Entropy of a four-colour vertex model on the square lattice

Each edge of the infinite square lattice has one of the colours a, b, c, d. Counting the distinct colours on its four edges, a vertex has Boltzmann weight 1 with two colours or three colours; and is otherwise forbidden. Bound κ = lim Z^(1/N), where Z sums these weights on a rectangle of N vertices, with the outgoing edges free. The entropy per vertex is ln κ.

Bounds are rounded outwards (lower ones down, upper ones up). Gaps and percentages come from the printed numbers.

Let λₙ and μₙ be the growth factors of Z per row on an open strip and on a cylinder, with rows of n vertices. Building Z column by column instead uses a matrix S that is symmetric, because the weights are mirror symmetric. Rayleigh's principle for S, with half of a strip as trial vector, gives κ^(n−m) ≥ λₙ/λₘ for even m < n, and tr Sⁿ gives κⁿ ≤ μₙ for even n (Calkin–Wilf).

Each growth factor is the top eigenvalue of a transfer matrix T, in which a row stands for the n edges that lead to the next. Rows equivalent under spatial symmetry or any permutation of the states form one class. Entry (i, j) sums the weights of all rows of class j that can follow one of class i. Rows that are forbidden, or that nothing can follow, are left out.

With no vertices a row is one free edge, so λ₀ = 4.
Strip of 1, on a alone: λ₁ = 57.
Strip of 2, on aa, ab: T = [207 606; 202 610], so λ₂ = (817 + √652057)/2 ≈ 812.25.
Cylinder of 2, joined both ways round, on aa, ab: T = [57 150; 50 152], so μ₂ = (209 + 5√1561)/2 ≈ 203.27.
Strip of 3, on aaa, aab, aba, abc: T = [750 4404 2151 4290; 734 4362 2162 4324; 717 4324 2179 4348; 715 4324 2174 4354] maps (2, 2, 2, 2) to (23190, 23164, 23136, 23134), so 23134/2 ≤ λ₃ ≤ 23190/2. Numerically, λ₃ ≈ 11575.
Cylinder of 3, on aaa, aab, abc: T = [192 1647 1062; 183 1631 1082; 177 1623 1089] maps (2, 2, 2) to (5802, 5792, 5778), so 5778/2 ≤ μ₃ ≤ 5802/2. Numerically, μ₃ ≈ 2893.7.
Cylinder of 4, on aaaa, aaab, aabb, aabc, abab, abac, abcd: T = [693 7944 3996 15504 1902 7572 3768; 662 7817 3906 15472 1923 7676 3828; 666 7812 3912 15472 1920 7676 3836; 646 7736 3868 15469 1928 7722 3864; 634 7692 3840 15424 1952 7772 3880; 631 7676 3838 15444 1943 7771 3882; 628 7656 3836 15456 1940 7764 3896] maps (2, 2, 2, 2, 2, 2, 2) to (82758, 82568, 82588, 82466, 82388, 82370, 82352), so 82352/2 ≤ μ₄ ≤ 82758/2. Numerically, μ₄ ≈ 41234.

Each eigenvalue lies between a Rayleigh quotient and the largest ratio (Tv)ᵢ/vᵢ of a positive vector (Collatz–Wielandt), and what follows uses those enclosures unrounded, or the exact values. The table takes the best m, and gives the least gap so far in ln κ over the entropy, Δ ≈ 2.66 per vertex. The time at n = 5 includes finding μ₅.
n | m | κ ≥ | κ ≤ | gap/Δ | time
1 | 0 | 14.2500 | – | – | <0.01 s
2 | 0 | 14.2500 | 14.2575 | 0.020% | <0.01 s
3 | 2 | 14.2500 | – | 0.020% | <0.01 s
4 | 2 | 14.2500040 | 14.2500052 | 3.2×10⁻⁶% | 0.01 s
5 | 4 | 14.2500040 | – | 3.2×10⁻⁶% | 0.06 s
6 | 4 | 14.25000409735 | 14.25000409759 | 6.3×10⁻¹⁰% | 0.2 s

Altogether 2.656757194247 ≤ ln κ ≤ 2.656757194265. Averaging each vertex weight independently, like Pauling, gives κ ≈ 16 × 228/256 = 14.250, whose logarithm lies 1.1×10⁻⁵% of Δ below the lower bound.